Exactly solvable pieces for the spin-1/2 Heisenberg model on the bond-decorated body-centred cubic lattice

Spins 1/2 sit on the infinite body-centred cubic lattice with an extra site on every bond. Its 3D cell has five sites (A, B1 to B4), and B1(0,0,−1) is B1 shifted by (0,0,−1) cells. Each cell's eight bonds are equivalent, with J = 1: A–B1, A–B1(0,0,−1), A–B2, A–B2(1,0,0), A–B3, A–B3(−1,−1,−1), A–B4, A–B4(0,1,0).
H = Σ J Sᵢ·Sⱼ counts each bond once, with ħ = 1. Bound the ground-state energy per site, e.

Decimal bounds are rounded outwards (lower ones down, upper ones up). Gaps and percentages come from the printed numbers.

Let c be the mean of ⟨S·S⟩ over the bonds. There are 8/5 bonds per site, so e = (8/5)c. An operator inequality on a small piece, averaged over its symmetry copies, constrains c in any state. Minimizing e under such constraints gives a lower bound. A piece's sites are numbered as listed, and a sum of spins shares its letter with its quantum number.

Single bonds allow −3/4 ≤ c ≤ 1/4, so e ≥ −6/5, with the optimum c = −3/4.

Stars.
(a) On the eight-arm star {A, B1, B2, B3, B4, B1(0,0,−1), B2(1,0,0), B4(0,1,0), B3(−1,−1,−1)}, K = S₂+…+S₉ and T = S₁+K give S₁·K = (1/2)T(T+1) − (1/2)K(K+1) − 3/8, with minimum −5/2 at (K, T) = (4, 7/2) (next −2 at (3, 5/2), then −3/2 at (2, 3/2)). Its eight bonds give 8c ≥ −5/2, which the last optimum's −6 violates.
By (a), e = (1/5)(8c) ≥ −1/2, now at c = −5/16.

Trial states give upper bounds.
Put B1, B2, B3 and B4 down and A up in every cell. Then 8 of 8 bonds are antiparallel, so c = −1/4 and e ≤ −2/5 = −0.4.
On each antiparallel bond, with i up and j down, now apply exp(−2iθ SˣᵢSʸⱼ), and write s = sin θ, u = cos θ. These gates commute, and a partner of spin S shortens a site's mean spin by u^(2S). Summing 2S over a site's partners gives m = 8 (A) and 2 (B1, B2, B3, B4). With g = uᵐ⁻¹, a gated bond's ⟨S·S⟩ is multiplied by gᵢgⱼ + s(gᵢ + gⱼ):
  c = −(1/4)u⁸ − (1/4)su − (1/4)su⁷
At s = 0.21, c ≈ −0.3049 and e ≤ −0.4878.

Each row keeps the pieces above it, except in the last column. Gaps run from the exact fractions above to the −0.4878 of the gated state, relative to its magnitude.
pieces added | inequalities kept for these pieces (the strongest for each left side) | e ≥ | gap | e ≥ from these and single bonds
single bonds | 2 | −1.2000 | 146% | −1.2000
stars | 1 | −0.5000 | 2.5% | −0.5000

So −0.5000 ≤ e ≤ −0.4878.